Band bottom of a hexagonal array of antidots with space group P3₂21

A particle in the infinite continuum has H = −∇²/(4π²) + V. The cell is spanned by two unit vectors 120° apart and a perpendicular one of length 0.8. With centres in fractional coordinates, V = 1.5 in balls of radius 0.15 centred at (0.1, 1/2, 1/12), (0.4, 0.9, 5/12), (1/2, 0.1, 11/12), (1/2, 0.6, 3/4), (0.6, 1/2, 1/4) and (0.9, 0.4, 7/12); and V = 0 elsewhere. Bound its least energy E₀.

Bounds are rounded outwards (lower ones down, upper ones up), and each term in a sum's upper bound is rounded up. Percentage widths come from the printed numbers.

The balls fill f = 6×(4π/3)×0.15³/(0.8×√3/2) ≈ 0.122431 of the cell. So ⟨V⟩ ≈ 0.183647, its variance is σ² ≈ 0.24174, and 0 ≤ E₀ ≤ 0.1837. Wave vectors are listed in the reciprocal basis, so exp(2πi G·r) is periodic for integers G = (h, j, l), and |G|² = (4/3)[h² + hj + j² + 1.171875l²]. The ground state is periodic, and every wave but the constant has kinetic energy t = |G|² ≥ 4/3. Temple's bound is ⟨V⟩ − σ²/(4/3 − ⟨V⟩) ≥ −0.027, no better than min V. Capping all those t at 4/3 lowers H to 4/3 + V minus 4/3 times the projector on the constant. So E is a lower bound if 4/3 + V − E is positive, with harmonic mean at least 4/3. At E = 0.0892 that mean is 1/(0.122431/(4/3 + 1.4108) + 0.877569/(4/3 − 0.0892)) ≈ 1.33337.

The Fourier coefficients are V(G) = V f F S, where F = 3(sin x − x cos x)/x³ at x = 2π|G| × radius, and S is the mean of exp(−2πi G·r) over the centres. Let w sum |V(G)|² over a set of equivalent G, so that by Parseval the w total σ². Among the first shells, it vanishes for (0, 0, 1) and (0, 0, 2). Off the constant, H ≥ t, so by the Schur complement any E below 4/3 with Σ w/(t − E) ≤ ⟨V⟩ − E is a lower bound. Try E = 0.1319, with F and w calculated from unrounded values:

G | count | t | x | F | S | w | w/(t − 0.1319) ≤
(1, 0, 0) | 6 | 4/3 | 1.09 | 0.886 | −0.333 | 0.01767 | 0.01471
(1, 0, 1) | 6 | 139/48 | 1.60 | 0.765 | −0.077 − 0.133i | 0.00278 | 0.00101
(0, 1, 1) | 6 | 139/48 | 1.60 | 0.765 | 0.021 − 0.037i | 0.000217 | 0.00008
(1, 1, 0) | 6 | 4 | 1.88 | 0.687 | −0.103 − 0.317i | 0.0106 | 0.00275
(2, 0, 0) | 6 | 16/3 | 2.18 | 0.600 | 0.539 | 0.02117 | 0.00408
(1, 1, 1) | 12 | 5.5625 | 2.22 | 0.586 | −0.144 + 0.444i | 0.03027 | 0.00558

The remaining 0.15903, or 66% of σ², has t ≥ 331/48 and adds at most 0.02352. The total, 0.05173, is under ⟨V⟩ − E ≥ 0.05174, so E₀ ≥ 0.1319, which beats 0.0892.

Now keep all waves below t = Λ, and write [g] for a function's matrix in them. Schur's bound subtracts ([V²] − [V]²)/(Λ − E) from [V]. Capping the kinetic energy at Λ replaces [V] by [1/(Λ + V − E)]⁻¹ − Λ + E, since a positive g is at least [1/g]⁻¹. Either way, E is a lower bound if t plus that matrix has no eigenvalue below E.

waves | Λ | Ritz (upper) | Schur | capped | width/(⟨V⟩ − E₀) | time
1 | 4/3 | 0.184 | 0.002 | 0.089 | 286% | 3 ms
21 | 4 | 0.169 | 0.119 | 0.131 | 114% | 4 ms
47 | 6.90 | 0.160 | 0.141 | 0.143 | 51% | 7 ms
149 | 14.1 | 0.1511 | 0.1475 | 0.1477 | 10% | 51 ms
393 | 26.9 | 0.1508 | 0.1491 | 0.1492 | 4.8% | 0.6 s
977 | 148/3 | 0.15042 | 0.14981 | 0.14982 | 1.8% | 8.7 s

So 0.14982 ≤ E₀ ≤ 0.15042. The table's percentages take ⟨V⟩ − E₀ as 0.033227. From 149 waves on, the width falls about as Λ^−1.4. The Ritz state has kinetic energy 0.028, and 8.1% of its weight in the balls, which fill 12%.

Second-order perturbation theory has Σw/t ≈ 0.01325 + 0.00096 + 0.00007 + 0.00265 + 0.00397 + 0.00544, plus at most 0.02307. Its energy, in [0.1342, 0.1574], isn't placed on either side of E₀ by these bounds.

At other strengths:

V scaled by | ⟨V⟩ | capped, one wave | E₀ from 393 waves
−1 | −0.1836 | −0.5852 | [−0.2313, −0.2285]
0.25 | 0.0459 | 0.0366 | [0.04348, 0.04361]
1 | 0.1836 | 0.0892 | [0.1492, 0.1508]
4 | 0.7346 | 0.1360 | [0.367, 0.381]